A moment hierarchy for spins 1/2 on a tube of 4 stacked pentagons

All 20 sites have spin s = 1/2. H = Σ J Sᵢ·Sⱼ over 35 bonds:
J = 1 on the path 1–2–…–5, the path 6–7–…–10, the path 11–12–…–15, the path 16–17–…–20, 1–5, 1–6, 2–7, 3–8, 4–9, 5–10, 6–10, 6–11, 7–12, 8–13, 9–14, 10–15, 11–15, 11–16, 12–17, 13–18, 14–19, 15–20, 16–20
It has 1,048,576 states and 20 site symmetries. Enclose its ground-state energy E₀.

Bounds are rounded outwards (lower ones down, upper ones up). Gaps and percentages come from the printed bounds.

Luttinger–Tisza. As a matrix, J + diag(μ) ⪰ 0 for μ = 2.62 on {1…5,16…20} and 3.62 on {6…15}. Then H + ½Σ μSᵢ² is a sum of squares, and E₀ ≥ −½Σ μ s(s+1) = −½(10×2.62×0.75 + 10×3.62×0.75) ≥ −23.400. With s² instead, unentangled states have ⟨H⟩ ≥ −7.800.

Or split H into solvable pieces and their symmetry images, and add up the minima. S(A) sums the spins on the sites A:
  0.5 S₆·S(1,7,10,11) ≥ −0.5×(1/2)×(2 + 1) = −0.75 [10 images]
  0.5 S₁·S(2,5,6) ≥ −0.5×(1/2)×(3/2 + 1) = −0.625 [10 images]
Pairs in several pieces get their full J: 2×0.5 = 1 on 1–2, 1–6, 6–7, 6–11 (and pairs equivalent by symmetry). So E₀ ≥ −10×0.75 − 10×0.625 = −13.75. Luttinger–Tisza's optimum would make 0.5 S₆·S(1,7,10,11) ≈ −1.36, below its minimum.

Singlets on 1–6, 2–7, 3–8, 4–9, 5–10, 11–16, 12–17, 13–18, 14–19, 15–20 give E₀ ≤ −10×0.75 = −7.5.

Matrix-product states of spin 0 keeping 10, 30, 100 and 252 multiplets (3 s) certify E₀ ≤ −11.829, −11.929, −11.933 and −11.933. From below, minimize ⟨H⟩ over moments that obey ⟨O†O⟩ ≥ 0 for O in a growing span of operators, and two commutator conditions that any ground state meets. Quadratics are Sᵢ·Sⱼ, Sᵢ×Sⱼ and the symmetric traceless tensors SᵢᵃSⱼᵇ. Gaps are relative to the best trial energy, −11.933:
  the identity and the 20 spins, which is Luttinger–Tisza with the best μ (16 moments, <0.1 s): E₀ ≥ −23.386, gap 96.0%
  + quadratics on the 35 bonds (118 moments, 0.1 s): E₀ ≥ −12.717, gap 6.6%
  + quadratics on 95 pairs within distance 2 (515 moments, 0.8 s): E₀ ≥ −12.487, gap 4.6%
  + quadratics on all 190 pairs (817 moments, 3 s): E₀ ≥ −12.265, gap 2.8%
  + ⟨[H, Sᵢ·Sⱼ×Sₖ]⟩ = 0 (817 moments, 3 s): E₀ ≥ −12.252, gap 2.7%
  + ⟨[O†, [H, O]]⟩ ≥ 0 (817 moments, 10 s): E₀ ≥ −12.179, gap 2.1%
  + Sᵢ(Sⱼ·Sₖ) and Sᵢ·Sⱼ×Sₖ on connected sites (2757 moments, 31 s): E₀ ≥ −11.993, gap 0.50%
So −0.5997 ≤ E₀/20 ≤ −0.5966. Entanglement gains at least −7.8 + 11.933 = 4.133, and the enclosure's width, 0.06, is 1.5% of that.

The quadratics gain 11.121 in reaching −12.265. That bound falls to −12.478 (2% of the gain lost) without Sᵢ·Sⱼ, falls to −12.408 (1% of the gain lost) without Sᵢ×Sⱼ and falls to −12.283 (under 1% of the gain lost) without the tensors.

Uncertified mean ⟨Sᵢ·Sⱼ⟩ in the last relaxation (trial state in brackets), for 125 of the 190 pairs:
  distance 1: −0.324 (−0.319) on 10 pairs like 1–2, −0.444 (−0.453) on 10 pairs like 1–6, −0.288 (−0.284) on 10 pairs like 6–7, −0.287 (−0.275) on 5 pairs like 6–11
  distance 2: 0.067 (0.066) on 10 pairs like 1–3, 0.188 (0.188) on 20 pairs like 1–7, 0.164 (0.161) on 10 pairs like 1–11
  distance 3: −0.069 (−0.068) on 20 pairs like 1–8
  distance 4: 0.044 (0.042) on 20 pairs like 1–13
  distance 5: −0.045 (−0.042) on 10 pairs like 1–18
The pieces' gap of 15% arises as the trial state's unrounded correlations give 0.5 S₆·S(1,7,10,11) ≈ −0.65 against −0.75 and 0.5 S₁·S(2,5,6) ≈ −0.55 against −0.625.

With ⟨H⟩ at most the trial energy, quadratics and commutators certify that in any ground state ⟨Sᵢ·Sⱼ⟩, averaged over the 5 pairs like 6–11, is in [−0.402, −0.175], out of [−0.75, 0.25]. Likewise S(S+1) ≤ 1.8, so the total spin is 0.